Casimir inequalities for the spin-(½, ½, ½, 1) Heisenberg orthogonal-dimer chain

Each cell n ∈ ℤ has spins aₙ, bₙ, cₙ and dₙ of lengths ½, ½, ½ and 1 (ħ = 1), and

H = Σₙ [4 (aₙ·bₙ + aₙ·cₙ + bₙ·dₙ + cₙ·dₙ) + 3 (bₙ·cₙ + dₙ·aₙ₊₁)].

Bound the ground-state energy per cell, e, in exact rationals by adding angular momenta.

Bounds and percentage ranges are rounded outwards (lower ends down, upper ends up), but a fraction's decimal after ≈ is rounded to the nearest. The gap and percentages come from the printed bounds.

Averaged over n, let x = ⟨aₙ·bₙ + aₙ·cₙ⟩/2, y = ⟨bₙ·dₙ + cₙ·dₙ⟩/2, z = ⟨bₙ·cₙ⟩ and u = ⟨dₙ·aₙ₊₁⟩, so that e = 8x + 8y + 3z + 3u. A block here is two groups of spins, with one coupling inside each and one between them. The pairs in a group of total length A add up to [A(A + 1) − Σs(s + 1)]/2, and groups of lengths A ≥ B have a scalar product in [−B(A + 1), AB]. A block's lowest level, averaged over its images under the lattice's symmetries, is a linear inequality on the means, and a linear program combines these.

Single bonds give x ≥ −3/4, y ≥ −1, z ≥ −3/4 and u ≥ −1, so e ≥ −6 − 8 − 9/4 − 3 = −77/4 = −19.25.

Blocks of three spins:
- b₁·(a₁ + d₁) ≥ −½×(3/2 + 1), so x + y ≥ −5/4 (the last optimum had −7/4).
- a₂·(d₁ + b₂) ≥ −½×(3/2 + 1), so x + u ≥ −5/4 (was −7/4).
- With b₁ + c₁ of length 0 or 1, d₁·(b₁ + c₁) + 2 b₁·c₁ is at least 0 − 3/2 = −3/2 or −2 + 1/2 = −3/2, so y + z ≥ −3/4 (was −7/4).
Then e = 5(x + y) + 3(x + u) + 3(y + z) ≥ −25/4 − 15/4 − 9/4 = −49/4 = −12.25. An optimal point is x = −5/12, y = −5/6, z = 1/12, u = −5/6.

Blocks of four spins:
- With b₁ + c₁ of length 0 or 1, 2 (a₁ + d₁)·(b₁ + c₁) + 5 b₁·c₁ is at least 0 − 15/4 = −15/4 or −5 + 5/4 = −15/4, so 4x + 4y + 5z ≥ −15/4 (was −55/12).
- a₂·(d₁ + b₂ + c₂) ≥ −½×(2 + 1), so 2x + u ≥ −3/2 (was −5/3).
- d₁·(b₁ + c₁ + a₂) ≥ −1×(3/2 + 1), so 2y + u ≥ −5/2.
Then e = (13/5)(x + y) + (3/5)(4x + 4y + 5z) + (3/2)(2x + u) + (3/2)(2y + u) ≥ −13/4 − 9/4 − 9/4 − 15/4 = −23/2 = −11.5. An optimal point is x = −3/8, y = −7/8, z = 1/4, u = −3/4. Such blocks of five or six gain nothing in x, y, z and u alone.

All two-group blocks of up to six among seven consecutive spins (ordered a₁, b₁, c₁, d₁, a₂, …), with 16 unknowns, stay at −23/2.

From above, take products of blocks in which two groups at full length are coupled to their least total spin. The projection theorem gives the moments, and a bond between blocks has their product. Periods of 1 and 2 cells were searched.
- Single spins, repeated every two cells: point a₁, d₁, b₂, c₂ up and b₁, c₁, a₂, d₂ down. Then x = −1/4, y = −1/2, z = 1/4 and u = −1/2, so e ≤ −27/4 = −6.75.
- Pairs, repeated every two cells: couple d₁ with c₁ to total spin ½, pointing up, so that ⟨c₁·d₁⟩ = −1, ⟨dᶻ₁⟩ = 2/3 and ⟨cᶻ₁⟩ = −1/6; likewise d₂ with c₂, pointing down; point a₁, b₂ up and b₁, a₂ down. Then x = (−2×1/4 − 2×1/12)/4 = −1/6, y = (−2×1 − 2×1/3)/4 = −2/3, z = 1/12 and u = −1/3, so e ≤ −89/12 ≈ −7.4167.
- Up to five spins, repeated every two cells: couple a₁ + d₁ (spin 3/2) with b₁ + c₁ (spin 1) to total spin ½, pointing up, so that, for example, ⟨a₁·b₁⟩ = −5/12, ⟨b₁·d₁⟩ = −5/6, ⟨aᶻ₁⟩ = 5/18, ⟨dᶻ₁⟩ = 5/9 and ⟨bᶻ₁⟩ = −1/6; likewise a₂ + d₂ with b₂ + c₂, pointing down. Then x = −5/12, y = −5/6, z = 1/4 and u = −25/162, so e ≤ −1049/108 ≈ −9.7130.

Numerically, weighted clusters of 11 spins certify e ≥ −10.740 (0.4 s for the best cluster tried), and a matrix-product state of bond dimension 32 certifies e ≤ −10.586 (1 s). The gap between the rational bounds −23/2 and −1049/108 is 1.79, about 17% of |e| ≈ 10.586. By the numerical bounds, the rational lower bound's own error is 42 to 52% of that gap.

The matrix-product state has x = −0.3587, y = −0.8354, z = 0.2500 and u = −0.5943 (uncertified). Its excess over −23/2 is the sum of each inequality's slack times its multiplier:

inequality | slack | multiplier | product
x + y ≥ −5/4 | 0.0559 | 13/5 | 0.1453
4x + 4y + 5z ≥ −15/4 | 0.2236 | 3/5 | 0.1342
2x + u ≥ −3/2 | 0.1883 | 3/2 | 0.2825
2y + u ≥ −5/2 | 0.2349 | 3/2 | 0.3524

These products, from the rounded means, add up to 0.9144.

With coupling J on the z and u bonds, e = 8x + 8y + Jz + Ju. Other blocks can then be used too:
- (a₁ + b₁ + c₁)² ≥ 3/4 (spin ½ or more) puts its three pairs' sum at or above (3/4 − 3×3/4)/2, so 2x + z ≥ −3/4.

J | optimal x, y, z, u | e ≥
0 to 40/9 | −3/8, −7/8, 1/4, −3/4 | −10 − (1/2)J
40/9 to 10 | −1/4, −3/4, 1/20, −1 | −8 − (19/20)J
10 to 16 | 0, 0, −3/4, −1 | −(7/4)J